Young-diagram inequalities for the SU(4) twisted AB₂ chain

For each n ∈ ℤ, the sites aₙ, bₙ and cₙ have four states (colours), P swaps two sites, and

H = Σₙ [4 [P(aₙ, bₙ) + P(cₙ, aₙ₊₁)] − P(aₙ, cₙ) − P(bₙ, aₙ₊₁)].

Bound the ground-state energy per cell, e, in exact rationals.

Bounds and percentage ranges are rounded outwards (lower ends down, upper ends up), but values after ≈ are rounded to the nearest. The gap and percentages come from the printed bounds.

Averaged over n, let x = ⟨P(aₙ, bₙ) + P(cₙ, aₙ₊₁)⟩/2 and y = ⟨P(aₙ, cₙ) + P(bₙ, aₙ₊₁)⟩/2, so that e = 8x − 2y. A block here is two groups of sites, with one coupling inside each and one between them. The sum P(A) of all swaps in a group equals Σ(column − row) over the boxes of its Young diagram, which has at most four rows and is written by row lengths. The swaps across are P(A; B) = P(A ∪ B) − P(A) − P(B), and α⊗β → γ gives the diagrams of A, B and A ∪ B. A block's lowest level, averaged over its images under the lattice's symmetries, is a linear inequality on the means, and a linear program combines these.

Single bonds give x ≥ −1 and y ≤ 1, so e ≥ −8 − 2 = −10. Such blocks of three, four, five or six gain nothing in x and y alone.

All two-group blocks of up to six among seven consecutive sites (ordered a₁, b₁, c₁, a₂, …), with 12 unknowns, stay at −10.

From above, take products of antisymmetrized blocks. A swap is −1 inside one, and between blocks its mean is the chance of equal colours. Periods of 1, 2, 3 and 4 cells were searched.
- Single sites, repeated every two cells: give colour 1 to a₁, c₁, b₂ and colour 2 to b₁, a₂, c₂. Then x = 0 and y = 1, so e ≤ −2.
- Pairs, repeated every four cells: antisymmetrize a₁b₁ in colours {1, 2}, c₁a₂ in colours {1, 2}, a₃b₃ in colours {2, 3} and c₃a₄ in colours {2, 3}; give colour 1 to c₂, b₄ and colour 3 to b₂, c₄. Then x = (−4×1 + 4×0)/8 = −1/2 and y = 1/2, so e ≤ −5.
- Up to four sites, repeated every cell: antisymmetrize c₁a₂b₂ in colours {1, 2, 3}. Then x = −1 and y = 1/3, so e ≤ −26/3 ≈ −8.6667.

Numerically, weighted clusters of 8 sites certify e ≥ −8.7872 (2 s for the best cluster tried), and a matrix-product state of bond dimension 32 certifies e ≤ −8.7826 (6 s). The gap between the rational bounds −10 and −26/3 is 1.333, about 13% of the best upper bound's depth below the infinite-temperature energy of 1.5. By the numerical bounds, the rational lower bound's own error is 90 to 92% of that gap.

The matrix-product state has x = −0.986 and y = 0.447 (uncertified). Its excess over −10 is the sum of each inequality's slack times its multiplier:

inequality | slack | multiplier | product
x ≥ −1 | 0.014 | 8 | 0.112
y ≤ 1 | 0.553 | 2 | 1.106

These products, from the rounded means, add up to 1.218.